Three strictly correlated electrons in a dot of 15 squares

In the continuous plane, the density ρ is constant on unit squares, listed with their lowest corners: A (1,0) 0.1, B (2,0) 0.15, C (3,0) 0.25, D (0,1) 0.1, E (1,1) 0.1, F (2,1) 0.2, G (3,1) 0.3, H (4,1) 0.5, J (1,2) 0.1, K (2,2) 0.15, L (3,2) 0.25, M (4,2) 0.3, P (2,3) 0.15, Q (3,3) 0.15, R (4,3) 0.2. Pairs at distance d repel with w = 1/d. V is the least mean repulsion of any plan, a joint distribution of the 3 positions with density ρ.

Bounds on V are rounded outwards (lower ones down, upper ones up). Gaps come from the printed numbers.

With ∫rρ = (9.95, 5.8) and ∫r²ρ = 51.100, the mean d² of a pair is at most (51.100 − 132.643/3) ≈ 6.886, which would need a fixed centre of mass. As w is falling and convex in d², V ≥ 1.143.

A plan on cell centres becomes a continuous one, with the same distances, when all particles slide together across their cells. This one gives V ≤ 1.365:
probability | cells | d² | repulsion, rounded
0.1 | AHL | 10, 8, 2 | 0.316 + 0.354 + 0.707 = 1.377
0.15 | BHL | 5, 5, 2 | 0.447 + 0.447 + 0.707 = 1.601
0.05 | CHP | 2, 10, 8 | 0.707 + 0.316 + 0.354 = 1.377
0.15 | CKM | 5, 5, 4 | 0.447 + 0.447 + 0.500 = 1.394
0.05 | CMP | 5, 10, 5 | 0.447 + 0.316 + 0.447 = 1.210
0.1 | DGR | 9, 20, 5 | 0.333 + 0.224 + 0.447 = 1.004
0.1 | EGR | 4, 13, 5 | 0.500 + 0.277 + 0.447 = 1.224
0.05 | FHP | 4, 4, 8 | 0.500 + 0.500 + 0.354 = 1.354
0.15 | FHQ | 4, 5, 5 | 0.500 + 0.447 + 0.447 = 1.394
0.1 | GJM | 5, 2, 9 | 0.447 + 0.707 + 0.333 = 1.487

For a lower bound, take any plan and round each coordinate up or down at random, independently and without bias, to a mesh of spacing h. That adds a variance of h²/6 on average, so if w″ ≤ κ the repulsion rises by at most κh²/6 for each pair and axis, or κh² in all. Lowering 1/d to (3c² − d²)/(2c³) for d < c makes κ = 2/c³. Whatever the plan, each cell's weight goes equally to its corners, giving node occupations m. So for any potential u on the nodes, the rounded plan costs at least the mesh bound, Σmu + min(repulsion − Σu), minimized over all their configurations. For h = 1 and c = 2.5, with an optimal u rounded:
y = 0, x = 1, 2, 3, 4: m = 0.025, 0.0625, 0.1, 0.0625; u = 0.07, 0.189, 0.282, 0.28
y = 1, x = 0, 1, 2, 3, 4, 5: m = 0.025, 0.075, 0.1375, 0.225, 0.2625, 0.125; u = 0, 0.147, 0.351, 0.492, 0.492, 0.332
y = 2, x = 0, 1, 2, 3, 4, 5: m = 0.025, 0.075, 0.1375, 0.225, 0.3375, 0.2; u = 0.015, 0.169, 0.404, 0.586, 0.567, 0.401
y = 3, x = 1, 2, 3, 4, 5: m = 0.025, 0.1, 0.175, 0.225, 0.125; u = 0.147, 0.351, 0.492, 0.492, 0.332
y = 4, x = 2, 3, 4, 5: m = 0.0375, 0.075, 0.0875, 0.05; u = 0.189, 0.282, 0.28, 0.169
Rounded down, Σmu is 1.2101 and the minimum is −0.0493, with particles at (1, 0), (4, 2) and (4, 2).

Finer meshes, with upper bounds from sliding plans across cells of side h (the best of which stands for V in gap/V), give
h | nodes | c | mesh bound | κh², rounded up | V ≥ | V ≤ | gap/V | time
1 | 25 | 2.5 | 1.160 | 0.128 | 1.032 | 1.365 | 26% | 0.04 s
1/2 | 79 | 2.1 | 1.236 | 0.054 | 1.182 | 1.304 | 9.5% | 0.1 s
1/3 | 163 | 2 | 1.253 | 0.028 | 1.225 | 1.293 | 5.3% | 0.6 s
1/4 | 277 | 1.9 | 1.264 | 0.019 | 1.245 | 1.290 | 3.5% | 3 s

Averages over the finest plan (uncertified):
one electron in | the others' centre | nearest neighbour
A, around (1.5, 0.5) | (4.0, 2.2) | 2.6
B, around (2.5, 0.5) | (3.7, 2.5) | 2.2
C, around (3.5, 0.5) | (3.3, 2.5) | 2.0
D, around (0.5, 1.5) | (4.0, 2.0) | 3.0
E, around (1.5, 1.5) | (4.1, 2.2) | 2.4
F, around (2.5, 1.5) | (4.1, 2.5) | 2.0
G, around (3.5, 1.5) | (3.0, 2.4) | 1.9
H, around (4.5, 1.5) | (2.8, 2.1) | 1.9
J, around (1.5, 2.5) | (3.9, 1.7) | 2.5
K, around (2.5, 2.5) | (4.0, 1.5) | 2.0
L, around (3.5, 2.5) | (3.1, 1.2) | 1.8
M, around (4.5, 2.5) | (2.6, 1.6) | 1.9
P, around (2.5, 3.5) | (3.7, 1.4) | 2.3
Q, around (3.5, 3.5) | (3.4, 1.3) | 2.1
R, around (4.5, 3.5) | (3.0, 1.5) | 2.1